Casimir bounds for a Heisenberg magnet on a graph of eight sites and nine bonds

Site i has spin sᵢ and spin vector Sᵢ (ħ = 1). Enclose the lowest eigenvalue E₀ of
  (a) H = S₁·S₂ + S₂·S₃ + S₂·S₄ + S₃·S₅ + S₄·S₅ + S₄·S₆ + S₅·S₇ + S₆·S₇ + S₆·S₈, with all spins 3/2
  (b) H = 2S₁·S₂ + 3S₂·S₃ + S₂·S₄ + 3S₃·S₅ + S₄·S₅ + S₄·S₆ + 3S₅·S₇ + 3S₆·S₇ + 2S₆·S₈, with spin 5/2 on sites 1, 5 and 8; 1/2 on sites 2, 3, 4, 6 and 7
  (c) H = 2S₁·S₂ + 2S₂·S₃ + S₂·S₄ + 2S₃·S₅ + S₄·S₅ + S₄·S₆ + 2S₅·S₇ + 2S₆·S₇ + 2S₆·S₈, with all spins 1/2

Bounds are rounded outwards (lower ones down, upper ones up). Percentages come from the rounded numbers as printed.

(a) Giving each term its own lowest eigenvalue, E₀ ≥ −135/4. Larger blocks can do better, and the addition of angular momenta solves some of them.

If the spins of two groups of sites add up to p ≥ q, the scalar product of their spin vectors is at least −q(p + 1). Allowing stars (a site with some of its neighbours), write H as the sum of the left sides in
  S₂·(S₁ + S₃ + S₄) ≥ −(3/2)·(11/2) = −33/4
  S₅·(S₃ + S₄ + S₇) ≥ −33/4
  S₆·(S₄ + S₇ + S₈) ≥ −33/4
So E₀ ≥ −99/4 = −24.75. Allowing bipartite blocks (two groups with every bond between them) gains nothing.

For an upper bound, take the state with
  S₁ + S₃ + S₄ + S₇ + S₈ (spin 15/2) and S₂ + S₅ + S₆ (spin 9/2) coupled to spin 3 up, with scalar product −153/4 and ⟨S₁ᶻ⟩ = ⟨S₃ᶻ⟩ = ⟨S₄ᶻ⟩ = ⟨S₇ᶻ⟩ = ⟨S₈ᶻ⟩ = 51/40, ⟨S₂ᶻ⟩ = ⟨S₅ᶻ⟩ = ⟨S₆ᶻ⟩ = −9/8
In a group of sites at its largest spin p, Sᵢ acts as sᵢ/p times the group's spin, and an inner bond gives sᵢsⱼ. The moments follow from a rule: if spins p and q are coupled to total spin S with Sᶻ = S, the first has the mean z component [S(S+1) + p(p+1) − q(q+1)]/(2S + 2). This gives ⟨H⟩ = −51/20 − 51/20 − 51/20 − 51/20 − 51/20 − 51/20 − 51/20 − 51/20 − 51/20 = −22.95.

Hence −24.75 ≤ E₀ ≤ −22.95, a gap of 7.8% of the trial energy's depth below the spectrum's mean (at 0).

(b) Term by term, E₀ ≥ −101/4.

Allowing stars, write H as the sum of the left sides in
  S₂·(S₁ + S₃) ≥ −(1/2)·4 = −2
  S₂·(S₁ + S₃ + S₄) ≥ −(1/2)·(9/2) = −9/4
  S₃·(S₂ + S₅) ≥ −2
  S₅·(S₃ + S₇) ≥ −1·(7/2) = −7/2
  S₅·(S₃ + S₄ + S₇) ≥ −(3/2)·(7/2) = −21/4
  S₆·(S₇ + S₈) ≥ −2
  S₆·(S₄ + S₇ + S₈) ≥ −9/4
  S₇·(S₅ + S₆) ≥ −2
The shared terms add up: 1 + 1 = 2 for S₁·S₂, S₆·S₈; 1 + 1 + 1 = 3 for S₂·S₃, S₃·S₅, S₅·S₇, S₆·S₇. So E₀ ≥ −85/4 = −21.25. Allowing bipartite blocks gains nothing.

For an upper bound, take the state with
  S₁ and S₂ coupled to spin 2 up, with scalar product −7/4 and ⟨S₁ᶻ⟩ = 7/3, ⟨S₂ᶻ⟩ = −1/3
  S₃ + S₄ + S₇ (spin 3/2) and S₅ coupled to spin 1 down, with scalar product −21/4 and ⟨S₃ᶻ⟩ = ⟨S₄ᶻ⟩ = ⟨S₇ᶻ⟩ = 1/4, ⟨S₅ᶻ⟩ = −7/4
  S₈ and S₆ coupled to spin 2 up, with scalar product −7/4 and ⟨S₆ᶻ⟩ = −1/3, ⟨S₈ᶻ⟩ = 7/3
A bond between separate factors of the state gives ⟨Sᵢᶻ⟩⟨Sⱼᶻ⟩. This gives ⟨H⟩ = 2·(−7/4) + 3·(−1/3)·(1/4) + (−1/3)·(1/4) + 3·(−7/4) − 7/4 + (1/4)·(−1/3) + 3·(−7/4) + 3·(−1/3)·(1/4) + 2·(−7/4) = −239/12 ≤ −19.9166.

Hence −21.25 ≤ E₀ ≤ −19.9166, a gap of 6.7% of the trial energy's depth below the spectrum's mean (at 0). Numerically (uncertified) E₀ ≈ −20.6099, so the upper bound has 52% of the slack.

(c) Term by term, E₀ ≥ −45/4.

Allowing stars, write H as the sum of the left sides in
  S₂·(S₁ + S₃) ≥ −(1/2)·2 = −1
  S₂·(S₁ + S₃ + S₄) ≥ −(1/2)·(5/2) = −5/4
  S₅·(S₃ + S₇) ≥ −1
  S₅·(S₃ + S₄ + S₇) ≥ −5/4
  S₆·(S₇ + S₈) ≥ −1
  S₆·(S₄ + S₇ + S₈) ≥ −5/4
Here 1 + 1 = 2 for S₁·S₂, S₂·S₃, S₃·S₅, S₅·S₇, S₆·S₇, S₆·S₈. So E₀ ≥ −27/4 = −6.75. Allowing bipartite blocks gains nothing.

For an upper bound, take the state with
  S₁ + S₃ + S₄ (spin 3/2) and S₂ + S₅ (spin 1) coupled to spin 1/2 up, with scalar product −5/2 and ⟨S₁ᶻ⟩ = ⟨S₃ᶻ⟩ = ⟨S₄ᶻ⟩ = 5/18, ⟨S₂ᶻ⟩ = ⟨S₅ᶻ⟩ = −1/6
  S₇ + S₈ (spin 1) and S₆ coupled to spin 1/2 up, with scalar product −1 and ⟨S₆ᶻ⟩ = −1/6, ⟨S₇ᶻ⟩ = ⟨S₈ᶻ⟩ = 1/3
This gives ⟨H⟩ = 2·(−5/12) + 2·(−5/12) − 5/12 + 2·(−5/12) − 5/12 + (5/18)·(−1/6) + 2·(−1/6)·(1/3) + 2·(−1/2) + 2·(−1/2) = −593/108 ≤ −5.4907.

Hence −6.75 ≤ E₀ ≤ −5.4907, a gap of 23% of the trial energy's depth below the spectrum's mean (at 0). Numerically E₀ ≈ −6.2391, so the upper bound has 59% of the slack.